Inner projections for two anyons with statistics parameter 2/5 in a trap, with inverse-quartic repulsion

Two anyons in a plane gain the phase exp(iπα), α = 2/5, on exchange, and their wavefunction vanishes at contact. They have H = ½(p₁² + p₂² + r₁² + r₂²) + V in oscillator units, with V = 10/r⁴ at distance r. E is the lowest level with relative angular momentum −2 + α and an unexcited centre of mass.

Bounds are rounded outwards (lower ones down, upper ones up). Gaps come from the printed numbers.

Write the state as f(r) times the free r^(8/5) exp(−r²/4). On f, H = 18/5 + K + V, and means ⟨…⟩ have the weight r^(21/5) exp(−r²/2). Here Krᵏ = k rᵏ − k(k + 16/5) rᵏ⁻², so Kr = −(21/5)/r + r and Kr² = −52/5 + 2r². Its levels are 0, 2, 4, … ⟨Krᵏ⟩ = 0 and ⟨r⟩ = μ = √2 Γ(31/10)/Γ(13/5) ≈ 2.173930 give ⟨r⁻¹⟩ = (5/21)μ, ⟨r²⟩ = 26/5, ⟨r³⟩ = (31/5)μ, ⟨r⁴⟩ = 936/25, ⟨r⁵⟩ = (1271/25)μ, ⟨r⁶⟩ = 43056/125, ⟨r⁷⟩ = (64821/125)μ and ⟨r⁸⟩ = 2411136/625.

Schwarz's inequality gives V ≥ |g⟩⟨g|/⟨g²/V⟩ for any g. Choosing g = (K − ε)f makes this weaker repulsion solvable: it lifts as many of K's levels above ε as the quadratic form G = ⟨fg⟩ + ⟨g²/V⟩ has negative directions. Try f = 1, with Kf = 0 and 1/V = r⁴/10:
⟨r⁴f²⟩ = ⟨r⁴⟩ = 936/25.
So G = (468/125)ε² − ε, negative from 0 to 0.267. Hence E − 18/5 ≥ 0.267.

At ε = 0.71, one level must be lifted:
f = 1 − 1.85r + 0.106r²
g = 7.77/r − 1.8124 − 0.5365r + 0.13674r²
⟨fg⟩ ≈ ⟨7.77/r − 16.1869 + 3.64006r + 0.9371506r² − 0.309838r³ + 0.01449444r⁴⟩ ≈ −3.01215
⟨g²/V⟩ ≈ ⟨6.03729r² − 2.81647r³ − 0.5052416r⁴ + 0.4069645r⁵ − 0.02078229r⁶ − 0.0146722r⁷ + 0.001869783r⁸⟩ ≈ 3.00947.
G ≈ −0.00268 < 0, so E − 18/5 ≥ 0.71. Bazley's projection on 1, 2, 4, 8 and 16 of K's eigenfunctions gives 0.267, 0.478, 0.656, 0.7113 and 0.71594.

Building f from the first n of 1, r, r², …, with Rayleigh–Ritz in the same, encloses E − 18/5. Gaps are relative to V's shift of this level, about 0.716.
n | lower | upper | gap | time
2 | 0.660 | 0.735 | 10% | 8 ms
3 | 0.710 | 0.734 | 3.4% | 10 ms
4 | 0.713 | 0.725 | 1.7% | 10 ms
6 | 0.7144 | 0.7167 | 0.32% | 20 ms
8 | 0.71593 | 0.71653 | 0.084% | 30 ms
12 | 0.716170 | 0.716215 | 0.0063% | 60 ms
16 | 0.7162013 | 0.7162078 | 0.00091% | 0.10 s
24 | 0.71620338 | 0.71620362 | 3.4×10⁻⁵% | 0.24 s
So 4.31620338 ≤ E ≤ 4.31620362.